Bounds on ground-state correlations in the spinless t–V model on the dimerized chain at n = 1/2

Spinless fermions move on an infinite one-dimensional lattice with sites A and B in each cell. Each cell's bonds, with the far end's cell offset in brackets, are of two types:
  α (strong): A–B, with t = 1, V = 3
  β (weak): B–A(1), with t = 0.8, V = 2.4
Each site has two bonds.

  H = Σ_bonds [−t T_ij + V q_i q_j],

with T_ij = c†_i c_j + h.c. and q_i = n_i − ½. There are n = 1/2 fermions per site, or 1 per cell, and e is the ground-state energy per site. What can be proved about ⟨q(B0) q(A1)⟩ and ⟨T(B0,A1)⟩ and about other local means, in any ground state averaged over the translations and point symmetries of H? Sites are named by position, so B1 is site B of cell 1.

Bounds and proved ranges are rounded outwards (lower ends down, upper ends up), and a tiny safety margin can shift even round values. Percentages and ratios come from the printed numbers.

Averaging also over the particle–hole symmetry changes none of the means bounded here. The state's expectation values (moments) have the given density, and obey four more kinds of constraint. Minimizing and maximizing a mean over all symmetric moments that do so is a semidefinite program, whose dual certifies the range.

Positivity: ⟨O†O⟩ ≥ 0 for every O on one bond, and for all linear combinations of the following. Operators are taken from windows: those of radius 0 to 15, counted in bonds, around the sites A0 B0 A1 B1 A2 B2 A3 B3 hold 8, 10, 12, 14, …, 36 and 38 sites. The largest supplies c_i. That of radius 6 supplies n_i; c†_i c_j; c_i c_j; q_i c_j; c†_i c_j c_k; q_i c_l. Here a pair i, j is a bond; a triple i, j, k is any three connected sites; l is two bonds from i. Adjoints are included. Positivity is also imposed for all O on the sites A0 B0 A1 B1 A2 B2. These involve 809 moments and give e ≥ −0.97779.

Energy: a ground state lies below every trial state. Uncorrelated sites, filled at random, have energy 0. A Hartree–Fock state (densities that differ by up to 0.64 on equivalent sites) gives e ≤ −0.94286. A matrix-product state of bond dimension 16 gives e ≤ −0.97210. So the moments' energy is held below −0.97210.

Stationarity: ⟨[H, O]⟩ = 0 for every number-conserving O. A search among O of low degree gave 18 independent equations with no new moments, raising the bound to −0.97753.

Stability: the state is a ground state of H − μN for some chemical potential μ, so ⟨O†[H − μN, O]⟩ ≥ 0. This is imposed for linear combinations of one-site operators from the window of radius 6. Particle–hole symmetry allows μ = 0, so they may add or remove particles. For Hermitian O it is the sum rule ⟨[O, [H, O]]⟩ ≥ 0:
  O = q(B0) gives ⟨T(A0,B0)⟩ + 0.8⟨T(B0,A1)⟩ ≥ 0.

The table has the proved ranges as constraints are added, and then as some are weakened again.
constraints | ⟨q(B0) q(A1)⟩ | ⟨T(B0,A1)⟩ | seconds
single bonds and energy | −0.250 to 0.052 | −0.508 to 1.000 | <0.1
positivity and energy | −0.155 to −0.080 | 0.201 to 0.436 | 11
+ stationarity | −0.141 to −0.090 | 0.241 to 0.383 | 10
+ stability | −0.141 to −0.090 | 0.241 to 0.383 | 8
all four, with the mean-field ceiling −0.94286 | −0.178 to −0.056 | 0.185 to 0.527 | 8
no energy ceiling | −0.228 to 0.027 | −0.001 to 0.778 | 6
no energy ceiling and no stability | −0.242 to 0.250 | −0.658 to 0.778 | 7
For ⟨q(B0) q(A1)⟩, stationarity narrows the range by 32%. With no ceiling it is 5.0 times as wide, and there stability cuts 48% of the range. For ⟨T(B0,A1)⟩, stationarity narrows the range by 40%. With no ceiling it is 5.5 times as wide, and there stability cuts 46% of the range.

With all constraints, the proved ranges are these, beside uncertified values.
mean | bonds apart | proved range | best trial state | mean field
⟨T(B0,A1)⟩ | 1 | 0.241 to 0.383 | 0.271 | 0.322
⟨T(A0,B0)⟩ | 1 | 0.684 to 0.844 | 0.815 | 0.676
⟨T(B0,A2)⟩ | 3 | −0.118 to 0.013 | −0.032 | −0.042
⟨T(A0,B1)⟩ | 3 | −0.202 to −0.128 | −0.183 | −0.101
⟨q(B0) q(A1)⟩ | 1 | −0.141 to −0.090 | −0.100 | −0.127
⟨q(A0) q(B0)⟩ | 1 | −0.229 to −0.203 | −0.224 | −0.216
⟨q(A0) q(A1)⟩ | 2 | 0.071 to 0.110 | 0.080 | 0.099
⟨q(B0) q(A2)⟩ | 3 | −0.106 to −0.027 | −0.044 | −0.102
⟨q(A0) q(B1)⟩ | 3 | −0.113 to −0.072 | −0.084 | −0.104
⟨q(A0) q(A2)⟩ | 4 | 0.025 to 0.106 | 0.045 | 0.101

The ranges prove, for instance, ⟨T(A0,B0)⟩ > ⟨T(B0,A1)⟩ and ⟨q(B0) q(A1)⟩ > ⟨q(A0) q(B0)⟩. They exclude the mean-field value of ⟨T(A0,B0)⟩ and ⟨T(A0,B1)⟩. The energy itself is known to 0.56% of the 0.97210 gained over the uncorrelated sites: −0.97753 ≤ e ≤ −0.97210.